CO₂²¹⁺ as a nearly isosceles triangle: a two-sided bound from Temple's inequality, with the next level bounded by Sturmians

An electron moves around these fixed nuclei, with positions (x, y, z) in bohr:
  1: charge 6 at (−0.14, 0.09, 0)
  2: charge 8 at (−0.04, −0.1, 0)
  3: charge 8 at (0.09, 0.07, 0)
E is the ground-state energy. In atomic units, without the constant repulsion between the nuclei, H = −∇²/2 + V, where V is the sum over the nuclei of −(charge)/(distance from the nucleus). Write Δ for ∇².
A variational calculation with many Gaussians gives E ≈ −106.39 (computed). It guides the search, but the proof does not rely on it. The task is to bound E from both sides, without a basis set. Proved bounds are rounded outwards at each step, and the window comes from the printed bounds.

Let E₁ be the next level among states that are even in z, as the lowest one is. On these states (H − E)(H − E₁) ≥ 0, as no level lies between. For a trial state with mean ⟨H⟩ < E₁ and variance σ² = ⟨H²⟩ − ⟨H⟩², that gives
  ⟨H⟩ − σ²/(E₁ − ⟨H⟩) ≤ E ≤ ⟨H⟩ (Temple's inequality).
E₁ may be replaced by a proved lower bound that is still above ⟨H⟩, but not by a variational estimate, which is too high. So first bound E₁ from below.

Let T = (k² − ∇²)/2. By the Birman–Schwinger principle, H has as many levels below −k²/2 as −kT⁻¹V has eigenvalues above k. For one nucleus of charge Z, that operator's eigenvalues are Z/n, and its eigenfunctions are the Sturmians of shell n, which are hydrogen-like orbitals that all have the exponent k. Keep the shells n ≤ N on each nucleus, and raise its other eigenvalues to Z/(N + 1). In the inner product ⟨f|T|g⟩, that gives
  −kT⁻¹V ≤ C + F,
where the number C is the sum of Z/(N + 1) over the nuclei, and F is the sum of Z(1/n − 1/(N + 1)) times the projection on each shell that is kept. F has finite rank, so its eigenvalues are those of a small matrix of the Sturmians' overlaps. These are polynomials times exponentials, such as (1 + kR) exp(−kR) for two 1s Sturmians a distance R apart. If C plus F's second largest eigenvalue on these states is at most k, then E₁ ≥ −k²/2. Each step tries one more shell on each group of nuclei, up to N = 3, and keeps the best if it gains enough. Here are the smallest such k, rounded up, as shells are added, where N is listed for the groups of nuclei {1}, {2} and {3}:
  N | size of the matrix | C | k | F's two largest eigenvalues | −k²/2, rounded down
  1, 1, 1 | 3 | 11.000 | 14.3 | 5.105, 3.246 | −103
  2, 1, 1 | 6 | 10.000 | 13.5 | 5.882, 3.435 | −92 (kept)
  1, 2, 1 | 6 | 9.667 | 13.7 | 6.305, 3.950 | −94
  1, 1, 2 | 6 | 9.667 | 13.7 | 6.275, 4.023 | −94
  3, 1, 1 | 12 | 9.500 | 13.4 | 6.334, 3.873 | −90
  2, 2, 1 | 9 | 8.667 | 12.8 | 7.202, 4.077 | −82 (kept)
  2, 1, 2 | 9 | 8.667 | 12.9 | 7.120, 4.204 | −84
  3, 2, 1 | 15 | 8.167 | 12.6 | 7.712, 4.356 | −80
  2, 3, 1 | 15 | 8.000 | 12.7 | 7.865, 4.661 | −81
  2, 2, 2 | 12 | 7.333 | 12.1 | 8.531, 4.692 | −74 (kept)
  3, 2, 2 | 18 | 6.833 | 11.8 | 9.118, 4.954 | −70 (kept)
  2, 3, 2 | 18 | 6.667 | 11.9 | 9.249, 5.210 | −71
  2, 2, 3 | 18 | 6.667 | 12 | 9.201, 5.251 | −72
One more step, not shown, raises the bound by less than 5% of its distance from the computed E, so it is not kept. At k = 11.8, the condition was verified in interval arithmetic, which proves E₁ ≥ −70.

Terms that are alike share a coefficient, and are written as sums:
  Σ is over all the nuclei
  Σ_A is over nucleus 1
  Σ_B is over nucleus 2
  Σ_C is over nucleus 3
  Σ_K is over the pair (1, 2), 0.21 apart
  Σ_L is over the pair (2, 3), 0.21 apart
Inside a sum, a is the electron's distance from the first nucleus and b from the second. So |∇a| = 1 and Δa = 2/a, and c = ∇a·∇b is the cosine of the angle between the directions to the two nuclei. Also r² = x² + y² + z².

Now take ψ = P, with P a combination of Slater-like functions, so that Hψ = VP − ΔP/2. The variance is the mean square of Hψ/ψ − ⟨H⟩, the deviation of the local energy. The tables of regions show where that is large, but do not steer the search. Each round scans a fixed list of functions, with exponents and constants sized from the variational calculation, skipping any that are nearly combinations of those in use. Of the candidates that do not raise ⟨H⟩ too far, it keeps the one that gives the least σ². The others shown are sampled afterwards, favouring a low σ² or ⟨H⟩ but leaving out near-ties with the one kept. These rounds are only computed, and the last state is then treated rigorously.

Using the computed E, draw an exponent at random near 0.9√(−2E), and round it. Start with equal orbitals on all the nuclei, P = Σ(exp(−13a)).
Then ⟨H⟩ ≈ −101 and σ² ≈ 2500. Temple's correction is about 2500/31 ≈ 81.

Round 1. The variance comes from these regions:
  region | probability | share of σ² | mean deviation there
  within 0.1 of nucleus 1 | 15% | 52% | 38
  within 0.1 of nucleus 2 | 16% | 18% | 6
  within 0.1 of nucleus 3 | 15% | 20% | 10
  in between | 53% | 10% | −16
  over 0.3 from every nucleus | 1% | under 0.5% | −2.0
Some of the candidates have these Laplacians:
  f = exp(−13√(0.02 + r²)), Δf = (169r²/(0.02 + r²) + 13r²/((0.02 + r²)√(0.02 + r²)) − 39/√(0.02 + r²)) exp(−13√(0.02 + r²)).
  f = Σ_A(a exp(−40a)), Δf = Σ_A((2/a − 160 + 1600a) exp(−40a)).
  f = Σ_A(exp(−13a)/(0.5 + a)), Δf = Σ_A((−26/(a(0.5 + a)) + 169/(0.5 + a) − 2/(a(0.5 + a)²) + 26/(0.5 + a)² + 2/(0.5 + a)³) exp(−13a)).
  f = Σ_L((a + b)² exp(−6.5a − 6.5b)), Δf = Σ_L((4(a + b)/a − 13(a + b)²/a + 4(a + b)/b − 13(a + b)²/b + 4(1 + c) − 52(1 + c)(a + b) + 84.5(1 + c)(a + b)²) exp(−6.5a − 6.5b)).
  f = Σ_K((a + b) exp(−6.5a − 6.5b)), Δf = Σ_K((2/a − 13(a + b)/a + 2/b − 13(a + b)/b − 26(1 + c) + 84.5(1 + c)(a + b)) exp(−6.5a − 6.5b)).
  f = Σ_L(exp(−6.5a − 6.5b)), Δf = Σ_L((−13/a − 13/b + 84.5(1 + c)) exp(−6.5a − 6.5b)).
With the coefficients that minimize σ² for each of the 90 candidates, the results include:
  function | its coefficient | ⟨H⟩ | σ²
  exp(−13√(0.02 + r²)) | 6.0 | −105.87 | 209
  Σ_A(a exp(−40a)) | 5.4 | −100.54 | 2330
  Σ_A(exp(−13a)/(0.5 + a)) | −0.29 | −102.88 | 1760
  Σ_L((a + b)² exp(−6.5a − 6.5b)) | 24 | −97.60 | 801
  Σ_K((a + b) exp(−6.5a − 6.5b)) | 15 | −101.03 | 422
  Σ_L(exp(−6.5a − 6.5b)) | 8.8 | −105.01 | 185
Keep Σ_L(exp(−6.5a − 6.5b)). Rounded, P = Σ(exp(−13a)) + 9 Σ_L(exp(−6.5a − 6.5b)).
Then ⟨H⟩ ≈ −105.0 and σ² ≈ 180. Temple's correction is about 180/35 ≈ 5.1.

Round 2. The variance comes from these regions:
  region | probability | share of σ² | mean deviation there
  within 0.1 of nucleus 1 | 6% | 25% | −16
  within 0.1 of nucleus 2 | 18% | 18% | 3
  within 0.1 of nucleus 3 | 18% | 18% | 6
  in between | 57% | 39% | −1
  over 0.3 from every nucleus | 1% | under 0.5% | 3.6
Some of the candidates have these Laplacians:
  f = Σ_L((a + b) exp(−6.5a − 6.5b)), Δf = Σ_L((2/a − 13(a + b)/a + 2/b − 13(a + b)/b − 26(1 + c) + 84.5(1 + c)(a + b)) exp(−6.5a − 6.5b)).
  f = Σ_K(ab exp(−10a − 10b)), Δf = Σ_K((2a/b + 2b/a − 20a(2 + c) − 20b(2 + c) + 2c + 200ab(1 + c)) exp(−10a − 10b)).
  f = Σ_B(a³ exp(−13a)), Δf = Σ_B((12a − 104a² + 169a³) exp(−13a)).
  f = x exp(−20√(0.02 + r²)), Δf = (400r²x/(0.02 + r²) + 20r²x/((0.02 + r²)√(0.02 + r²)) − 100x/√(0.02 + r²)) exp(−20√(0.02 + r²)).
  f = Σ_C(a² exp(−13a)), Δf = Σ_C((6 − 78a + 169a²) exp(−13a)).
  f = x exp(−20√(0.05 + r²)), Δf = (400r²x/(0.05 + r²) + 20r²x/((0.05 + r²)√(0.05 + r²)) − 100x/√(0.05 + r²)) exp(−20√(0.05 + r²)).
With the coefficients that minimize σ² for each of the 89 candidates, the results include:
  function | its coefficient | ⟨H⟩ | σ²
  Σ_L((a + b) exp(−6.5a − 6.5b)) | 6.8 | −105.26 | 126
  Σ_K(ab exp(−10a − 10b)) | 140 | −105.91 | 104
  Σ_B(a³ exp(−13a)) | 39 | −105.03 | 179
  x exp(−20√(0.02 + r²)) | −97 | −105.88 | 101
  Σ_C(a² exp(−13a)) | 19 | −105.09 | 168
  x exp(−20√(0.05 + r²)) | −400 | −105.90 | 111
Keep x exp(−20√(0.02 + r²)). Rounded, P = Σ(exp(−13a)) + 9 Σ_L(exp(−6.5a − 6.5b)) − 100x exp(−20√(0.02 + r²)).
Then ⟨H⟩ ≈ −105.9 and σ² ≈ 100. Temple's correction is about 100/36 ≈ 2.8.

Round 3. The variance comes from these regions:
  region | probability | share of σ² | mean deviation there
  within 0.1 of nucleus 1 | 7% | 16% | −8
  within 0.1 of nucleus 2 | 20% | 31% | 6
  within 0.1 of nucleus 3 | 15% | 27% | within ±0.5
  in between | 57% | 26% | −1
  over 0.3 from every nucleus | 1% | under 0.5% | 5
Some of the candidates have these Laplacians:
  f = Σ_L(exp(−10.4a − 2.6b)), Δf = Σ_L((−20.8/a − 5.2/b + 6.76(17 + 8c)) exp(−10.4a − 2.6b)).
  f = Σ_L(exp(−20a − 20b)), Δf = Σ_L((−40/a − 40/b + 800 + 800c) exp(−20a − 20b)).
  f = Σ_L(exp(−10a − 10b)), Δf = Σ_L((−20/a − 20/b + 200 + 200c) exp(−10a − 10b)).
  f = y exp(−13√(0.02 + r²))/(0.02 + r²), Δf = (−65y/((0.02 + r²)√(0.02 + r²)) − 10y/(0.02 + r²)² + 169r²y/(0.02 + r²)² + 65r²y/((0.02 + r²)²√(0.02 + r²)) + 8r²y/(0.02 + r²)³) exp(−13√(0.02 + r²)).
With the coefficients that minimize σ² for each of the 88 candidates, the results include:
  function | its coefficient | ⟨H⟩ | σ²
  exp(−13√(0.02 + r²)) | 2.7 | −106.10 | 79.7
  Σ_L(exp(−10.4a − 2.6b)) | no gain (meaning under about 1%)
  Σ_L(exp(−20a − 20b)) | −12 | −106.04 | 64.5
  Σ_L(exp(−10a − 10b)) | −4.6 | −106.05 | 55.4
  y exp(−13√(0.02 + r²))/(0.02 + r²) | 0.44 | −106.08 | 75.6
  Σ_K(ab exp(−10a − 10b)) | 100 | −106.12 | 76.3
Keep Σ_L(exp(−10a − 10b)). Rounded, P = Σ(exp(−13a)) + 10 Σ_L(exp(−6.5a − 6.5b)) − 80x exp(−20√(0.02 + r²)) − 5 Σ_L(exp(−10a − 10b)).
Then ⟨H⟩ ≈ −106.1 and σ² ≈ 56. Temple's correction is about 56/36 ≈ 1.6.

Round 4. The variance comes from these regions:
  region | probability | share of σ² | mean deviation there
  within 0.1 of nucleus 1 | 7% | 32% | −6
  within 0.1 of nucleus 2 | 18% | 22% | 1
  within 0.1 of nucleus 3 | 15% | 11% | −4
  in between | 59% | 33% | 1
  over 0.3 from every nucleus | 1% | 2% | 7
Some of the candidates have these Laplacians:
  f = Σ_L(exp(−6.5a − 6.5b)/(a + b)), Δf = Σ_L((−13/(a(a + b)) − 13/(b(a + b)) + 84.5(1 + c)/(a + b) − 2/(a(a + b)²) − 2/(b(a + b)²) + 26(1 + c)/(a + b)² + 4(1 + c)/(a + b)³) exp(−6.5a − 6.5b)).
  f = y exp(−13√(0.05 + r²))/(0.05 + r²), Δf = (−65y/((0.05 + r²)√(0.05 + r²)) − 10y/(0.05 + r²)² + 169r²y/(0.05 + r²)² + 65r²y/((0.05 + r²)²√(0.05 + r²)) + 8r²y/(0.05 + r²)³) exp(−13√(0.05 + r²)).
  f = Σ_A(a² exp(−13a)), Δf = Σ_A((6 − 78a + 169a²) exp(−13a)).
  f = Σ_B(a² exp(−13a)), Δf = Σ_B((6 − 78a + 169a²) exp(−13a)).
With the coefficients that minimize σ² for each of the 87 candidates, the results include:
  function | its coefficient | ⟨H⟩ | σ²
  Σ_L(exp(−6.5a − 6.5b)/(a + b)) | no gain
  y exp(−13√(0.05 + r²))/(0.05 + r²) | 2.5 | −106.25 | 28.6
  Σ_A(a² exp(−13a)) | no gain
  Σ_B(a² exp(−13a)) | no gain
Keep y exp(−13√(0.05 + r²))/(0.05 + r²). Rounded, P = Σ(exp(−13a)) + 10 Σ_L(exp(−6.5a − 6.5b)) − 80x exp(−20√(0.02 + r²)) − 4.5 Σ_L(exp(−10a − 10b)) + 2.5y exp(−13√(0.05 + r²))/(0.05 + r²).
Then ⟨H⟩ ≈ −106.25 and σ² ≈ 29. Temple's correction is about 29/36 ≈ 0.81.

Round 5. The variance comes from these regions:
  region | probability | share of σ² | mean deviation there
  within 0.1 of nucleus 1 | 8% | 39% | −4
  within 0.1 of nucleus 2 | 16% | 14% | −1
  within 0.1 of nucleus 3 | 16% | 6% | −1.4
  in between | 59% | 38% | 1.0
  over 0.3 from every nucleus | 1% | 3% | 7
Some of the candidates have these Laplacians:
  f = Σ_L(exp(−13a − 6.5b)), Δf = Σ_L((−26/a − 13/b + 211.25 + 169c) exp(−13a − 6.5b)).
  f = Σ_K((a² − b²) exp(−20a)), Δf = Σ_K((−120a + 40b²/a + 400a² − 400b² + 80bc) exp(−20a)).
  f = Σ_K((a² − b²) exp(−40a)), Δf = Σ_K((−240a + 80b²/a + 1600a² − 1600b² + 160bc) exp(−40a)).
  f = Σ_L((b − a) exp(−13b)), Δf = Σ_L((−2/a + 2/b − 52 + 26a/b − 169a + 169b + 26c) exp(−13b)).
  f = Σ_K(exp(−6.5a − 6.5b)/(a + b)), Δf = Σ_K((−13/(a(a + b)) − 13/(b(a + b)) + 84.5(1 + c)/(a + b) − 2/(a(a + b)²) − 2/(b(a + b)²) + 26(1 + c)/(a + b)² + 4(1 + c)/(a + b)³) exp(−6.5a − 6.5b)).
  f = Σ_L(ab exp(−10a − 10b)), Δf = Σ_L((2a/b + 2b/a − 20a(2 + c) − 20b(2 + c) + 2c + 200ab(1 + c)) exp(−10a − 10b)).
  f = x exp(−13√(0.05 + r²))/(0.05 + r²), Δf = (−65x/((0.05 + r²)√(0.05 + r²)) − 10x/(0.05 + r²)² + 169r²x/(0.05 + r²)² + 65r²x/((0.05 + r²)²√(0.05 + r²)) + 8r²x/(0.05 + r²)³) exp(−13√(0.05 + r²)).
With the coefficients that minimize σ² for each of the 86 candidates, the results include:
  function | its coefficient | ⟨H⟩ | σ²
  Σ_L(exp(−13a − 6.5b)) | no gain
  Σ_K((a² − b²) exp(−20a)) | 4.1 | −106.24 | 16.6
  Σ_K((a² − b²) exp(−40a)) | 2.1 | −106.26 | 18.6
  Σ_L((b − a) exp(−13b)) | −0.35 | −106.21 | 27.8
  Σ_K(exp(−6.5a − 6.5b)/(a + b)) | 0.033 | −106.25 | 28.2
  Σ_L(ab exp(−10a − 10b)) | −58 | −106.22 | 27.0
  x exp(−13√(0.05 + r²))/(0.05 + r²) | −3.7 | −106.32 | 21.0
Keep Σ_K((a² − b²) exp(−20a)). Rounded, P = Σ(exp(−13a)) + 8 Σ_L(exp(−6.5a − 6.5b)) − 56x exp(−20√(0.02 + r²)) − 4 Σ_L(exp(−10a − 10b)) + 1.8y exp(−13√(0.05 + r²))/(0.05 + r²) + 4 Σ_K((a² − b²) exp(−20a)).
Then ⟨H⟩ ≈ −106.26 and σ² ≈ 17. Temple's correction is about 17/36 ≈ 0.47.
One more round still finds a gain, but only five rounds were planned, so stop here.

For the last state kept, integration with interval arithmetic on boxes, with separate bounds at the nuclei and far away, gives −106.287 ≤ ⟨H⟩ ≤ −106.224 and σ² ≤ 17.3. Temple's correction is at most 17.3/36.2 ≤ 0.478, which proves −106.765 ≤ E ≤ −106.224, a window of 0.54.